The terms of spin 3 of g⁸ with a reversed quadrupole force: a test of Hund's first rule by pair counting

Eight electrons occupy the 18 states of one l = 4 shell, without spin–orbit coupling. With n_λ the number of pairs of orbital angular momentum λ,
H = 79 n₀ − 100 n₁ − 46 n₂ − 53 n₃ + 23 n₄ + 31 n₅ + 72 n₆ − 2 n₇ − 38 n₈,
scaled and rounded from Coulomb repulsion on a sphere's surface, with the monopole part dropped and the quadrupole part reversed. Bound E, the lowest of the 27 terms of spin 3, and compare it with the term that Hund's rules pick.

Bounds are rounded outwards (lower ones down, upper ones up), and the certificate's collected terms down. Gaps and percentages come from the printed numbers.

Hund's term ⁹G occurs once and contains the determinant with m = 4, 3, 2, 1, 0, −1, −2, −3 up. That has n₁ = 7/3, n₃ = 49/9, n₅ = 77/9 and n₇ = 35/3, so E(⁹G) = −280. Likewise m = 4, 3, 2, 1, 0, −1, −2 up and m = 4 down is a ⁷O state with n₁ = 5/3, n₂ = 2/33, n₃ = 413/99, n₄ ≈ 0.657, n₅ ≈ 7.17, n₆ = 46/33, n₇ ≈ 10.99 and n₈ ≈ 1.89, so, from the unrounded numbers, E ≤ −146.5.

Minimizing ⟨H⟩ over mean n_λ ≥ 0, under conditions that every state obeys, bounds E from below. Of the 28 pairs, spin 3 makes Y = n₁ + n₃ + n₅ + n₇ = S(S + 1)/2 + 3·8·6/8 = 24 triplets. So E ≥ −2584.0, at n₁ = 24 and n₂ = 4. The squares of the charge and spin multipoles of rank k ≤ 8 can't be negative: G_k = 8 + 2 Σ R_k n_λ ≥ 0 and G′_k = 24 + 2 (Σ_(λ odd) − 3 Σ_(λ even)) R_k n_λ ≥ 0, with the 6j symbol R_k = 9(−1)^λ{4 4 λ; 4 4 k}. With v particles unpaired (the seniority), the quasi-spin Casimir gives n₀ = (8 − v)(12 − v)/36. The levels divide into 8 with v = 6 and 19 with v = 8, so n₀ ≤ 1/3.

Each step imposes the violated condition that raises the bound most. Only the closest runners-up are named, and bounds come from the unrounded minima.
1. G₁ = 8 − (20 n₀ + 19 n₁ + 17 n₂ + 14 n₃ + 10 n₄ + 5 n₅ − n₆ − 8 n₇ − 16 n₈)/10 is −44.4 there. Imposing G₁ ≥ 0 gives E ≥ −1419.6, at n₁ = 112/9, n₇ = 104/9 and n₈ = 4. In its place, G₈ (which was −26) would give −1441.4, G′₈ (which was −27) would give −1931.6 and G₃ (which was −27) would give −1968.0.
2. G₈ = 8 + (24310 n₀ − 19448 n₁ + 12376 n₂ − 6188 n₃ + 2380 n₄ − 680 n₅ + 136 n₆ − 17 n₇ + n₈)/12155 is −11.9 there. Imposing G₈ ≥ 0 gives E ≥ −986.7, at n₁ ≈ 0.218, n₃ ≈ 15.00, n₇ ≈ 8.78 and n₈ = 4. In its place, G₃ (which was −19) would give −1116.9, G′₃ (which was −11) would give −1241.0 and G′₁ (which was −9.6) would give −1338.3.
3. G₄ = 8 + (2002 n₀ + 1001 n₁ − 299 n₂ − 949 n₃ − 467 n₄ + 581 n₅ + 721 n₆ − 784 n₇ + 196 n₈)/1001 is −12.1 there. Imposing G₄ ≥ 0 gives E ≥ −972.7, at n₁ ≈ 6.76, n₂ ≈ 3.58, n₃ ≈ 1.60, n₇ ≈ 15.64 and n₈ ≈ 0.415. In its place, G₇ (which was −7.3) would give −981.8.
4. G₃ = 8 − (770 n₀ + 539 n₁ + 167 n₂ − 191 n₃ − 365 n₄ − 245 n₅ + 119 n₆ + 392 n₇ − 196 n₈)/385 is −17.9 there. Imposing G₃ ≥ 0 gives E ≥ −762.7, at n₁ ≈ 3.49, n₂ ≈ 1.24, n₃ ≈ 6.74, n₅ ≈ 4.04, n₇ ≈ 9.72 and n₈ ≈ 2.76.
Now all 17 hold. For a certificate, subtract the conditions with rounded multipliers, collect terms, and give all 28 pairs the lowest coefficient:
H ≥ H − 14.64 G₁ − 63.32 G₈ − 26.49 G₄ − 11.71 G₃ − 91.62 (Y − 24)
≥ 1269.600 − 47.920 n₀ − 72.588 n₁ − 72.592 n₂ − 72.584 n₃ + 26.498 n₄ − 72.585 n₅ + 54.366 n₆ − 72.574 n₇ − 72.578 n₈
≥ 1269.600 − 28·72.592 ≥ −763.0. The unrounded certificate, which isn't printed, proves the stronger −762.7.

The best S = 3 vector in 28 determinants, with n_λ ≈ 0.08, 2.79, 0.63, 4.99, 0.95, 6.74, 0.58, 9.48, 1.76, gives E ≤ −379.4. Its excess of 383.6 over −763.0 comes from the certificate's terms (multiplier times value in the unrounded state), led by 63.32·1.60 for G₈ (26%), 99.09·0.953 for n₄ (25%), 26.49·2.84 for G₄ (20%), 126.958·0.577 for n₆ (19%) and 11.71·2.38 for G₃ (7%). The linear program (3 ms) leaves a gap of 386% of 99.4, that vector's distance to ⁹G. For O cubic in the fermion operators, O†O + OO† ≥ 0 has no three-body part. These T1 and T2 conditions (0.1 s) raise the bound to −569.7 (gap 191%).
So −289.7 ≤ E − E(⁹G) ≤ −99.4, with the lower bound from the run with T1 and T2, whose own certificate isn't printed. The trial state proves that ⁹G isn't the ground term.

Lower and upper bounds on the lowest term of each spin, measured from ⁹G:
S | how many | linear program | + T1, T2 | at most
4 | 1 | −107.9 | −72.6 | 0.0
3 | 27 | −482.7 | −289.7 | −99.4
2 | 198 | −757.6 | −401.9 | −265.9
1 | 502 | −879.9 | −476.5 | −334.8
0 | 342 | −913.9 | −507.5 | −395.2
⁹G is the only term with S = 4, so that row is exactly 0.
These bounds leave S = 2, 1 or 0 open for the ground state.